A particle in a polyiamond of 30 triangles

·· ▼A ▲B ▼C ▲D ·· ·· ·· ··
·· ▲E ▼F ▲G ▼H ▲I ·· ▲J ··
▲K ▼L ▲M ▼N ▲O ▼P ▲Q ▼R ▲S
▼T ▲U ▼V ▲W ▼X ▲Y ▼Z ·· ··
·· ▼a ▲b ▼c ·· ▼d ·· ·· ··

These equilateral triangles of side 1 are joined along their common edges. Bound the lowest eigenvalue λ₁ of the continuum −∇² with hard walls. Where is the particle?

Bounds are rounded outwards (lower ones down, upper ones up), and the tabulated levels μ are rounded down. Gaps come from the printed bounds.

The area is 15√3/2, so Faber–Krahn gives λ₁ ≥ 1.398. Along the three lattice directions, chord lengths ℓ are at most (5, 5, 4) in N and O; (5, 4, 4) in P and X; (5, 4, 3) in F, G, K, L, M, Q and Y. Each chord costs at least π²/ℓ², |∇ψ|² is 2/3 of the three squared derivatives' sum, and no triangle, listed or not, has a smaller Σ1/ℓ² than the first, so λ₁ ≥ (2π²/3)(1/25 + 1/25 + 1/16) ≥ 0.9376.

Crouzeix–Raviart functions are linear on each triangle and match only at edge midpoints. Their lowest level μ obeys μu = 16u − 4s, where s sums u over the other edges of an edge's two triangles. By Collatz–Wielandt, the largest s/u for any positive u on the 36 inner edges bounds μ from below:

edge | u | s | s/u ≤
AB | 17 | 20 + 40 = 60 | 3.530
BC | 20 | 17 + 40 + 15 = 72 | 3.600
BF | 40 | 17 + 20 + 41 + 65 = 143 | 3.575
CD | 15 | 20 + 33 = 53 | 3.534
DH | 33 | 15 + 63 + 40 = 118 | 3.576
EF | 41 | 40 + 42 + 65 = 147 | 3.586
EL | 42 | 41 + 37 + 72 = 150 | 3.572
FG | 65 | 40 + 41 + 63 + 89 = 233 | 3.585
GH | 63 | 33 + 65 + 89 + 40 = 227 | 3.604
GN | 89 | 65 + 63 + 95 + 97 = 320 | 3.596
HI | 40 | 33 + 63 + 48 = 144 | 3.600
IP | 48 | 40 + 79 + 53 = 172 | 3.584
JR | 12 | 31 + 12 = 43 | 3.584
KL | 37 | 42 + 19 + 72 = 133 | 3.595
KT | 19 | 37 + 31 = 68 | 3.579
LM | 72 | 42 + 37 + 95 + 84 = 258 | 3.584
MN | 95 | 89 + 72 + 84 + 97 = 342 | 3.600
MV | 84 | 72 + 95 + 61 + 74 = 302 | 3.596
NO | 97 | 89 + 95 + 79 + 87 = 350 | 3.609
OP | 79 | 48 + 97 + 87 + 53 = 285 | 3.608
OX | 87 | 97 + 79 + 75 + 62 = 313 | 3.598
PQ | 53 | 48 + 79 + 31 + 33 = 191 | 3.604
QR | 31 | 12 + 53 + 33 + 12 = 110 | 3.549
QZ | 33 | 53 + 31 + 34 = 118 | 3.576
RS | 12 | 12 + 31 = 43 | 3.584
TU | 31 | 19 + 61 + 30 = 110 | 3.549
UV | 61 | 84 + 31 + 30 + 74 = 219 | 3.591
Ua | 30 | 31 + 61 + 14 = 106 | 3.534
VW | 74 | 84 + 61 + 75 + 47 = 267 | 3.609
WX | 75 | 87 + 74 + 47 + 62 = 270 | 3.600
Wc | 47 | 74 + 75 + 17 = 166 | 3.532
XY | 62 | 87 + 75 + 34 + 27 = 223 | 3.597
YZ | 34 | 33 + 62 + 27 = 122 | 3.589
Yd | 27 | 62 + 34 = 96 | 3.556
ab | 14 | 30 + 17 = 47 | 3.358
bc | 17 | 47 + 14 = 61 | 3.589

So μ ≥ 16 − 4×350/97 = 152/97, from NO. Liu's bound 1/λ₁ ≤ 1/μ + (0.1893h)² allows for what such functions miss on triangles of side h. With h = 1 it gives λ₁ ≥ 1.483. From above, take a continuous piecewise linear ψ with these values on the lattice with h = 1/2, where dots lie on the wall:

     ·   ·   ·   ·   ·
       ·   2   4   4   ·
         ·   7   9   7   ·       ·
       ·   9  14  14   8   ·   ·   ·
     ·   9  16  19  16   9   ·   1   ·
   ·   8  16  20  20  15   8   3   1   ·
 ·   5  12  18  19  16  11   5   ·   ·   ·
   ·   7  12  15  12   9   5   ·
     ·   6   9   7   ·   3   ·
       ·   4   4   ·   ·   ·
         ·   ·   ·       ·

With Σψ² = 5338 and Σψψ′ = 14188 over neighbouring pairs, λ₁ ≤ 32(16014 − 14188)/(16014 + 14188) ≤ 1.935. On finer meshes, the same two methods give:

h | edges | μ | lower | upper | gap/upper | time
1/2 | 162 | 1.740 | 1.713 | 1.925 | 11% | 10 ms
1/4 | 684 | 1.7846 | 1.777 | 1.852 | 4.0% | 20 ms
1/8 | 2808 | 1.802 | 1.800 | 1.828 | 1.5% | 40 ms
1/16 | 11376 | 1.8089 | 1.808 | 1.820 | 0.66% | 0.5 s (also bounding λ₂ to λ₅)

Given λ₂ ≥ 4.08 from the last mesh, Lehmann–Goerisch with 2201 quartic functions narrows this to 1.813790 ≤ λ₁ ≤ 1.813833.

From the largest down, the probabilities in the best trial state, and in brackets those of the Crouzeix–Raviart eigenvector at h = 1 (both uncertified), are N 13.9% (12.9%), M 11.6% (10.3%), O 11.2% (11.5%), G 8.8% (7.8%), V 8.5% (7.7%), X 6.8% (8.3%), W 5.7% (6.4%), P 4.9% (5.6%), L 4.6% (4.0%), F 3.9% (3.6%), H 3.7% (3.2%), U 2.8% (2.6%) and the other 18 together 13.6% (16.1%).